Three lower bounds compared for a linear rotor in an axial field

(a) A linear rotor has H = L² + V with V = −2 cos θ − (1/4) cos³θ, in units of its rotational constant. E₀ is its lowest energy with L_z = 1. Bound E₀ by a solvable potential, by a factorization and by Temple's inequality.
(b) As in (a), with V = −2 cos θ − (1/2) cos³θ.

Bounds are rounded outwards (lower ones down, upper ones up), and energy variances are rounded up. Gaps, percentages and ratios of misses come from the rounded numbers as printed.

(a) Writing ψ = f(θ) sin θ e^(iϕ) turns H into −∇² + V on f, where ∇²f = f″ + 3f′ cot θ, with weight sin³θ, and V gains the constant 2. With c = cos θ ∈ [−1, 1] and the constant 2 included, V = −c³/4 − 2c + 2.

Without V, level n is n(n + 3). Since
  V + 1/4 = −c³/4 − 2c + 9/4 = (1 − c)[(1/4)(c + 1/2)² + 35/16] ≥ 0
min–max gives E₀ ≥ −1/4.

For real W(θ), integrating ‖f′ + Wf‖² by parts gives H = A†A + U, with A = d/dθ + W and U = V + div W − W², where div W = W′ + 3W cot θ. As A†A ≥ 0, E₀ ≥ inf U, and a number lies under U if the difference can be written with no negative term. With W = a sin θ, U = −c³/4 + a²c² + (4a − 2)c + 2 − a², and inf U is largest near a = 0.500. For W = (1/2) sin θ,
  div W = 2c and W² = 1/4 − c²/4
  U = −c³/4 + c²/4 + 7/4
  U − 7/4 = c²/4 − c³/4 = (1/4)c²(1 − c) ≥ 0
so E₀ ≥ 7/4 = 1.75.

Let E₁ be the next level in this sector. Without V, level n is n(n + 3). Since
  V + 1/4 = −c³/4 − 2c + 9/4 = (1 − c)[(1/4)(c + 1/2)² + 35/16] ≥ 0
min–max gives E₁ ≥ 4 − 1/4 = 15/4. If E₁ ≥ ρ, then (H − E₀)(H − ρ) ≥ 0, so a state of mean energy η < ρ and variance σ² gives Temple's bounds η − σ²/(ρ − η) ≤ E₀ ≤ η.

For f = 1 + c/2, (H − 2)f = −c⁴/8 − c³/4 − c². Averaging over the normalized measure, ⟨cⁿ⁺²⟩/⟨cⁿ⟩ = (n + 1)/(n + 5) and odd moments vanish, so ⟨c²⟩ = 1/5, ⟨c⁴⟩ = 3/35, ⟨c⁶⟩ = 1/21 and ⟨c⁸⟩ = 1/33. Then
  ‖f‖² = ⟨c²/4 + c + 1⟩ = 1/20 + 1 = 21/20
  (f, (H − 2)f) = ⟨−c⁵/16 − c⁴/4 − 3c³/4 − c²⟩ = −3/140 − 1/5 = −31/140
  ‖(H − 2)f‖² = ⟨c⁸/64 + c⁷/16 + 5c⁶/16 + c⁵/2 + c⁴⟩ = 1/2112 + 5/336 + 3/35 = 7471/73920
so η = 2 + (−31/140)/(21/20) = 263/147 and σ² = (7471/73920)/(21/20) − (31/147)² < 0.0518. Thus E₀ ≥ 263/147 − 0.0518/(15/4 − 263/147) > 1.7626.

So 1.7626 ≤ E₀ ≤ 1.7892, a gap of 0.66% of the height above the bottom of the well (4.03). Numerically (uncertified) E₀ ≈ 1.78385. On the same scale the lower bounds −0.2500, 1.7500 and 1.7626 miss it by 50%, 0.84% and 0.53%, and the upper by 0.13%. Here Temple's inequality comes 0.03385/0.02125 ≈ 1.6 times closer than the factorization.

(b) With c = cos θ ∈ [−1, 1] and the constant 2 included, V = −c³/2 − 2c + 2.

Without V, level n is n(n + 3). Since
  V + 1/2 = −c³/2 − 2c + 5/2 = (1 − c)[(1/2)(c + 1/2)² + 19/8] ≥ 0
min–max gives E₀ ≥ −1/2.

With W = (bc² + a) sin θ, U = b²c⁶ + (2ab − b²)c⁴ + (6b − 1/2)c³ + (a² − 2ab)c² + (4a − 2b − 2)c + 2 − a², and inf U is largest near a = 0.511 and b = 0.0481. For W = (c²/20 + 51/100) sin θ,
  div W = 3c³/10 + 97c/50 and W² = −c⁶/400 − 97c⁴/2000 − 2091c²/10000 + 2601/10000
  U = c⁶/400 + 97c⁴/2000 − c³/5 + 2091c²/10000 − 3c/50 + 17399/10000
  U − 173/100 = (c − 1/5)²[(1/400)c²(c + 1/5)² + (1 − c)(6591/50000 − 487c/10000) + 39/12500] + (187c/156250 + 1407/312500) ≥ 0
so E₀ ≥ 173/100 = 1.73.

Without V, level n is n(n + 3). Since
  V + 1/2 = −c³/2 − 2c + 5/2 = (1 − c)[(1/2)(c + 1/2)² + 19/8] ≥ 0
min–max gives E₁ ≥ 4 − 1/2 = 7/2.

For f = 1 + c/2, (H − 2)f = −c⁴/4 − c³/2 − c². Averaging over the normalized measure, ⟨cⁿ⁺²⟩/⟨cⁿ⟩ = (n + 1)/(n + 5) and odd moments vanish, so ⟨c²⟩ = 1/5, ⟨c⁴⟩ = 3/35, ⟨c⁶⟩ = 1/21 and ⟨c⁸⟩ = 1/33. Then
  ‖f‖² = ⟨c²/4 + c + 1⟩ = 1/20 + 1 = 21/20
  (f, (H − 2)f) = ⟨−c⁵/8 − c⁴/2 − c³ − c²⟩ = −3/70 − 1/5 = −17/70
  ‖(H − 2)f‖² = ⟨c⁸/16 + c⁷/4 + 3c⁶/4 + c⁵ + c⁴⟩ = 1/528 + 1/28 + 3/35 = 2279/18480
so η = 2 + (−17/70)/(21/20) = 260/147 and σ² = (2279/18480)/(21/20) − (34/147)² < 0.064. Thus E₀ ≥ 260/147 − 0.064/(7/2 − 260/147) > 1.731.

So 1.731 ≤ E₀ ≤ 1.769, a gap of 0.89% of the height above the bottom of the well (4.26). Numerically (uncertified) E₀ ≈ 1.7614. On the same scale the lower bounds −0.500, 1.730 and 1.731 miss it by 53%, 0.74% and 0.71%, and the upper by 0.18%.